Stability against breakup of charges (+2, +2, −1, −2) of masses (10, 1.5, 1, 1) in a plane

Four point charges move in a continuous plane, with H = Σ pᵢ²/2mᵢ + Σᵢ<ⱼ qᵢqⱼ/rᵢⱼ and ħ = 1. Particles 1 to 4 have charges +2, +2, −1, −2 and masses 10, 1.5, 1, 1. E is the bottom of the spectrum, at zero total momentum. Labels such as 13 name groups of particles. Is there a bound state, and by how much?

All bounds are rounded outwards (lower ones down, upper ones up), with T and the required −V rounded up. Percentages come from the printed numbers and, except the first trial function's, are rounded down.

By the HVZ theorem the continuum starts at the lowest breakup into two fragments. A trial energy proves binding only against lower bounds on those. A fragment with no attraction counts as 0, and a pair with attraction −g/r and ν = 1/mᵢ + 1/mⱼ has −2g²/ν. Triples are bounded below by a verified local energy (Barta) or by their pairs. Upper bounds come from Gaussians or from their own breakups. Rounded outwards:
13: g = 2, ν = 1.1, energy [−7.273, −7.272]
14: g = 4, ν = 1.1, energy [−29.091, −29.090]
23: g = 2, ν = 5/3, energy −4.8
24: g = 4, ν = 5/3, energy −19.2
123: [−7.287, −7.272], not shown to be below its pair 13
124: [−29.859, −29.699], at least 2.0% below its pair 14
134: [−29.163, −29.090], not shown to be below its pair 14
234: [−19.251, −19.200], not shown to be below its pair 24

The breakups are:
fragments | their charges | energy
14 + 23 | 0, +1 | [−33.891, −33.890]
124 + 3 | +2, −1 | [−29.859, −29.699]
134 + 2 | −1, +2 | [−29.163, −29.090]
13 + 24 | +1, 0 | [−26.473, −26.472]
234 + 1 | −1, +2 | [−19.251, −19.200]
123 + 4 | +3, −2 | [−7.287, −7.272]
12 + 34 | +4, −3 | 0
The lowest is 14 + 23.

A first trial function is exp(−Σ aᵢⱼrᵢⱼ²), with a₁₃ = 0.035, a₁₄ = 21, a₂₃ = 2.2, a₂₄ = 0.061 and the rest zero. Its kinetic energy is Σaν ≈ (0.035 × 1.1 + 21 × 1.1 + 2.2 × 5/3 + 0.061 × 5/3) ≈ 26.9. Each ⟨1/r⟩ is √(2π/Ω), where Ω is the pair's resistance in a network of conductances aᵢⱼ: Ω₁₂ = 10.50, Ω₁₃ = 10.62, Ω₁₄ = 0.04757, Ω₂₃ = 0.4500, Ω₂₄ = 10.48, Ω₃₄ = 10.60. The potential energy is 4 × 0.7736 − 2 × 0.7692 − 4 × 11.49 − 2 × 3.737 − 4 × 0.7743 + 2 × 0.7699 ≈ −53.4. The total, about −26.5, is 22% short of −33.891.

Sums of such Gaussians, with every aᵢⱼ locally optimized as a random search adds terms, under a growing cap on their widths, give in ball arithmetic the upper bounds U. Margins are relative, and rounded down.
Gaussians | U | margin below −33.891 | seconds
1 | −26.6 | −21.6% | 0.06
3 | −32.4 | −4.40% | 0.2
8 | −33.6 | −0.859% | 0.6
20 | −34.997 | 3.26% | 1.2
60 | −35.295 | 4.14% | 2.6
200 | −35.332 | 4.25% | 8.7

U first passes −33.891 with 20 Gaussians. The system is bound, by at least 1.44. A separate splitting of H into triples gives E ≥ −39.18, so the binding energy is at most 5.29.

In the last trial state (⟨1/r⟩ is rounded so as to raise the energy, and ⟨r⟩ is uncertified):
pairs | qᵢqⱼ | ⟨1/r⟩ | ⟨r⟩ | ⟨r⟩ of the pair alone
12 | +4 | 3.6176 | 0.415 | –
13 | −2 | 4.4970 | 0.437 | 0.275
14 | −4 | 13.136 | 0.160 | 0.138
23 | −2 | 4.7312 | 0.403 | 0.417
24 | −4 | 5.3299 | 0.393 | 0.208
34 | +2 | 3.5929 | 0.467 | –
Its potential energy is thus V ≤ −70.663, and its kinetic energy is found to be T ≤ 25.283/m₁ + 6.2917/m₂ + 4.0413/m₃ + 24.569/m₄. For other masses the same state, best dilated, gives E ≤ −V²/(4T). That proves binding if it's below each breakup whose fragments don't have opposite charges, since a 1/r tail binds any that do. For example:
change | T | E ≤ | those breakups ≥ | verdict
m₁ × 0.8 | 35.966 | −34.70 | −33.25 (14 + 23) | bound
m₁ × 1.25 | 34.828 | −35.84 | −34.43 (14 + 23) | bound
m₂ × 0.8 | 36.382 | −34.31 | −33.46 (14 + 23) | bound
m₂ × 1.25 | 34.495 | −36.18 | −34.31 (14 + 23) | bound
m₃ × 0.8 | 36.344 | −34.34 | −33.27 (14 + 23) | bound
m₃ × 1.25 | 34.525 | −36.15 | −34.55 (14 + 23) | bound
m₄ × 0.8 | 41.476 | −30.09 | −28.51 (14 + 23) | bound
m₄ × 1.25 | 30.420 | −41.03 | −40.36 (14 + 23) | bound
At the original masses it's enough that −V ≥ 69.210 > √(4 × 35.334 × 33.891). The repulsions add up to at most 21.66 and can only raise thresholds, so they could all be 6.7% stronger.